An electron in a nanocrystal of tetrahedral symmetry with 16 facets

In nm, the crystal is cut out by x + y ≤ 8 and x + y − z ≤ 10, with their images under permutations of x, y and z and changes of two signs. Bound the lowest eigenvalue λ of the continuum −∇² with hard walls, and the confinement energy 38.1λ/m meV for an effective mass of m = 0.067 electron masses.

Bounds are rounded outwards (lower ones down, upper ones up). Gaps, percentages and energies in meV come from the printed bounds.

facet | copies | corners | area | distance from (0, 0, 0) | copies×area/distance
x + y = 8 | 12 | (6, 2, −2), (2, 6, −2), (0, 8, 0), (4, 4, 4), (8, 0, 0) | 28√2 | 4√2 | 84
x + y − z = 10 | 4 | (2, 2, −6), (2, 6, −2), (6, 2, −2) | 8√3 | 10√3/3 | 48/5

The volume is 896 + 320/3 = 3008/3, and a ball of that volume has a lower level (Faber–Krahn), so λ ≥ 0.2560. A trial state that is constant on scaled copies of the surface gives λ ≤ π²Σ(area/distance)/(3×volume) ≈ π²×93.600/(3×1002.7), at most 0.3072.

The section at height z or −z has the area S = 128 − 4z² for 0 ≤ z ≤ 2, 156 − 20z − z² for 2 ≤ z ≤ 4, 220 − 52z + 3z² for 4 ≤ z ≤ 6 and 256 − 64z + 4z² for 6 ≤ z ≤ 8. By Faber–Krahn in the plane it costs at least V = (2.4048255…)²π/S, so the lowest level of −f″ + Vf is a lower bound. With each slab's least V, integrate −f″ + Vf = 0.23f downwards from f(8) = 0:

down to z | largest S | V ≥ | −f′/f
7.5 | 1.000 | 18.1 | 4.35
7 | 4.000 | 4.54 | 2.27
6.5 | 9.000 | 2.01 | 1.53
6 | 16.00 | 1.13 | 1.14
5.5 | 24.75 | 0.734 | 0.893
5 | 35.00 | 0.519 | 0.720
4.5 | 46.75 | 0.388 | 0.589
4 | 60.00 | 0.302 | 0.483
3.5 | 73.75 | 0.246 | 0.396
3 | 87.00 | 0.208 | 0.321
2.5 | 99.75 | 0.182 | 0.256
2 | 112.0 | 0.162 | 0.196
1.5 | 119.0 | 0.152 | 0.143
1 | 124.0 | 0.146 | 0.094
0.5 | 127.0 | 0.143 | 0.048
0 | 128.0 | 0.141 | 0.0029

With no node and f still growing at the middle, λ ≥ 0.23. Among states even under x ↔ y and x ↔ −y, Liu's Crouzeix–Raviart bound (11778 faces) puts the first two levels above 0.249 and 0.472. Given the second, Lehmann–Goerisch turns each Ritz upper bound into a lower one, here with polynomials on 62 tetrahedra:

degree | functions | lower | upper | gap/upper | time
2 | 80 | 0.261 | 0.275 | 5.1% | 20 ms
3 | 272 | 0.26813 | 0.26863 | 0.19% | 40 ms
4 | 648 | 0.268371 | 0.268469 | 0.037% | 90 ms
6 | 2200 | 0.268425 | 0.268440 | 0.0056% | 0.5 s

With 0.268425 ≤ λ ≤ 0.268440, the energy is 152.641 to 152.651 meV, of which Faber–Krahn proves 95% and the slices 86%. The lowest level that is odd under x ↔ y lies in [0.54579, 0.54628], by the same method, so it is 157.71 to 158.01 meV higher.